How much charge puts BBe⁸⁺'s 5gγ level at −1.125?

An electron in ℝ³ has H = −½Δ − λ(5/r_A + 4/r_B) in atomic units, with A and B fixed 1 apart. 5gγ is the lowest level with axial angular momentum 4. We enclose the coupling λ at which its energy is −1.125.

Bounds are rounded outwards (lower ones down, upper ones up), and the denominator ⟨P·WP⟩ is rounded down. Gaps come from the printed bounds.

Put ξ = r_A+r_B, η = r_B−r_A and ψ = (x+iy)⁴e^(−0.75ξ)P(ξ,η), with AB along z. Times 2r_Ar_B, the equation becomes LP = λWP, with W = 9ξ + η ≥ 8 and
LP = −(ξ²−1)(P_ξξ − 1.5P_ξ) − 10ξ(P_ξ − 0.75P) − (1−η²)(P_ηη − 0.5625P) + 10ηP_η.
L is symmetric for the weight [(ξ²−1)(1−η²)]⁴e^(−1.5ξ), under which ξ and η are independent, with ⟨ξ⟩ = 13317/2147, ⟨ξ²⟩ = 90927/2147, ⟨ξ³⟩ = 2036051/6441, ⟨ξ⁴⟩ = 16507921/6441, ⟨η²⟩ = 1/11, ⟨η⁴⟩ = 3/143 and ⟨η⁶⟩ = 1/143.

λ is the lowest eigenvalue of this problem, and Temple's bound needs a floor ρ under the second. The values of 1/λ are the eigenvalues of the attraction relative to −½Δ + 1.125. For one charge Z they are (2/3)Z times 1/5 (once), 1/6, 1/7, …, from hydrogen's levels at m = 4. By Weyl's inequality, the sum's second is at most A's second plus B's first. So 1/λ₂ ≤ (10/3)(1/6) + (8/3)(1/5), and ρ = 45/49 will do. Adding the two top ones already gives λ ≥ 5/6.

L acts as
L(1) = 0.5625 + 7.5ξ − 0.5625η²,
L(η) = 10.5625η + 7.5ξη − 0.5625η³,
L(ξ) = −1.5 − 9.4375ξ + 9ξ² − 0.5625ξη²,
so P = 150 + ξ + 12η has LP = 82.875 + 1115.5625ξ + 126.75η + 9ξ² + 90ξη − 84.375η² − 0.5625ξη² − 6.75η³ and WP = 1350ξ + 150η + 9ξ² + 109ξη + 12η².
Then ⟨P·LP⟩/⟨P·WP⟩ ≈ 1.1576159×10⁶/1374291.6, the mean, is between 0.842336 and 0.842337, so λ ≤ 0.842337. The residual f = LP − 0.84WP is
82.875 − 18.4375ξ + 0.75η + 1.44ξ² − 1.56ξη − 94.455η² − 0.5625ξη² − 6.75η³.
Averaged over η, f² is about 5632.3 − 2745.4ξ + 556.00ξ² − 53.247ξ³ + 2.0736ξ⁴, and its exact coefficients give ⟨f²⟩ ≤ 634. The variance is at most ⟨f²/W⟩/⟨P·WP⟩, and W ≥ 8 puts that under 634/(8×1374291.6) ≤ 5.77×10⁻⁵. Temple's bound, mean − variance/(ρ − mean), is λ ≥ 0.842336 − 5.77×10⁻⁵/(45/49 − 0.842337) ≥ 0.84157.

Goerisch's device recovers what W ≥ 8 wastes: for any polynomial w, ⟨f²/W⟩ ≤ 2⟨fw⟩ − ⟨Ww²⟩ + ⟨(f−Ww)²⟩/8. From 79.3 at w = 0, the best w of degrees (0,1) in ξ and η gives 33.4 (λ ≥ 0.842016), (1,2) gives 20.7 (λ ≥ 0.842137), (1,4) gives 20.7 (λ ≥ 0.842137), (2,6) gives 14.2 (λ ≥ 0.842200) and (4,8) gives 12.5 (λ ≥ 0.842216).

At w = 0, dropping any term but the 150 from 150 + ξ + 12η leaves [0.8398, 0.8425] without 12η and [0.8412, 0.8424] without ξ.

Lehmann's method maximizes Temple's bound over all P of given degrees in ξ and η, still with ρ = 45/49. The small w has the same degrees as P, and the large w, which the gap refers to, one more in ξ and two more in η. Each row raises whichever degree turns out to help more.
degrees | λ ≥ (small w) | λ ≥ (large w) | λ ≤ | gap/λ | time
(0,0) | 0.83977 | 0.84193 | 0.84250 | 0.068% | 2 ms
(0,1) | 0.84155 | 0.84214 | 0.84238 | 0.028% | 3 ms
(1,1) | 0.842095 | 0.842276 | 0.842335 | 0.0070% | 6 ms
(2,1) | 0.842166 | 0.842300 | 0.842332 | 0.0038% | 10 ms
(2,2) | 0.8423080 | 0.8423192 | 0.8423270 | 0.00093% | 20 ms
(3,2) | 0.8423216 | 0.8423244 | 0.8423267 | 0.00027% | 40 ms
(4,2) | 0.84232487 | 0.84232583 | 0.84232653 | 8.3×10⁻⁵% | 70 ms
(5,2) | 0.84232576 | 0.84232624 | 0.84232652 | 3.3×10⁻⁵% | 0.1 s

By scaling, charges 5 and 4 at the distance λ have the energy (−1.125)/λ². By the virial theorem, distance times energy falls as they part, so BBe⁸⁺ at 1 has 5gγ below (−1.125)/0.842327 ≤ −1.335.